Gap of a frustration-free condensate with 3 modes

N bosons with annihilators a, b, c have the Hamiltonian H/N, where H = B₁†B₁ + B₂†B₂ and
B₁ = a² − b²
B₂ = b² − c²
Bound the least nonzero level Δ as N → ∞.

All bounds are rounded outwards (lower ones down, upper ones up). The percentage width comes from the printed bounds.

H is a sum of positive terms hᵢⱼ, one for each pair of particles. On monomials in the creation operators it acts by differentiation, and is an integer matrix. Two particles: H = [[2,−2,0], [−2,4,−2], [0,−2,2]] on a²,b²,c²; and H = 0 on any other pair. So a pair term has norm 6.

Upper bounds. A condensate φ on which every B vanishes has zero energy. Move one boson to an eigenvector of the weighted sum of ∇B∇Bᵀ/|φ|². That state is an eigenstate of H/N up to an error of order 1/√N, so each nonzero eigenvalue x is at least Δ. For example, by amplitudes a:b:c,
1:1:1 has [[4,−4,0], [−4,8,−4], [0,−4,4]]/3, x(3x − 4)(x − 4) = 0, so Δ ≤ 4/3.

Lower bounds. H² sums products of pair terms that coincide (≥ 0), share one particle (T) or are disjoint (R ≥ 0). If T + tR ≥ κH for n particles and some fixed t, averaging over the n-subsets of N particles gives T + tR(n − 3)/(N − 3) ≥ κH(N − 2)/(n − 2). For large N the left side is at most H², so Δ ≥ κ/(n − 2). For n = 3, κ is the least generalized eigenvalue away from the zero mode. On the classes of connected states on which H acts, leaving out repeated spectra:
a³,ab²,ac²: H = [[6,−2,0], [−6,4,−2], [0,−2,2]], T = [[24,−8,0], [−24,8,0], [0,0,0]], κ(κ − 4) = 0, κ = 0
a²b,b³,bc²: H = [[2,−6,0], [−2,12,−2], [0,−6,2]], T = [[8,−48,8], [−16,96,−16], [8,−48,8]], κ(κ − 8) = 0, κ = 0
That proves nothing.
For n = 4, t = 1, κ is the least generalized eigenvalue away from the zero mode. On the classes of connected states on which H acts, leaving out repeated spectra:
a⁴,a²b²,a²c²,b⁴,b²c²,c⁴: H = [[12,−2,0,0,0,0], [−12,6,−2,−12,0,0], [0,−2,4,0,−2,0], [0,−2,0,24,−2,0], [0,0,−2,−12,6,−12], [0,0,0,0,−2,12]], T + R = [[120,−24,0,24,0,0], [−144,56,−8,−288,24,0], [0,−8,8,48,−8,0], [24,−48,8,480,−48,24], [0,24,−8,−288,56,−144], [0,0,0,24,−24,120]], (κ² − 11κ + 8)(κ³ − 32κ² + 252κ − 352) = 0, κ = (11 − √89)/2
a³b,ab³,abc²: H = [[6,−6,0], [−6,12,−2], [0,−6,2]], T + R = [[48,−72,8], [−72,120,−16], [24,−48,8]], κ² − 12κ + 16 = 0, κ = 6 − 2√5
a³c,ab²c,ac³: H = [[6,−2,0], [−6,4,−6], [0,−2,6]], T + R = [[24,−8,0], [−24,16,−24], [0,−8,24]], (κ − 4)² = 0, κ = 4
So Δ ≥ 0.391.

Lower bounds on Δ as n grows. Knabe's version uses only the n-particle gap ε and the pair term's norm, and the other columns are κ/(n − 2):
n | largest matrix | gap ε of H ≥ | Knabe (ε − 6)/(n − 2) | t = 0 | t = 1 | t = 100 | seconds
3 | 3 | 2 | none | none | none | none | 0.01
4 | 6 | 3.255 | none | none | 0.391 | 0.763 | 0.01
5 | 6 | 4.455 | none | 0.335 | 0.736 | 1.12 | 0.02
7 | 10 | 7.334 | 0.2668 | 0.620 | 1.02 | 1.305 | 0.02
10 | 21 | 11.64 | 0.705 | 0.695 | 1.19 | 1.3303 | 0.04
15 | 36 | 18.39 | 0.953 | 0.736 | 1.257 | 1.3318 | 0.05
25 | 91 | 31.75 | 1.11 | 0.764 | 1.292 | 1.33252 | 0.1

So 1.33252 ≤ Δ ≤ 4/3, a width of 0.061% of the upper bound. A worst state (uncertified) at n = 25, t = 100 has mean composition 34:32:34%, against 33:33:33% (100% in all before rounding) for the best condensate above.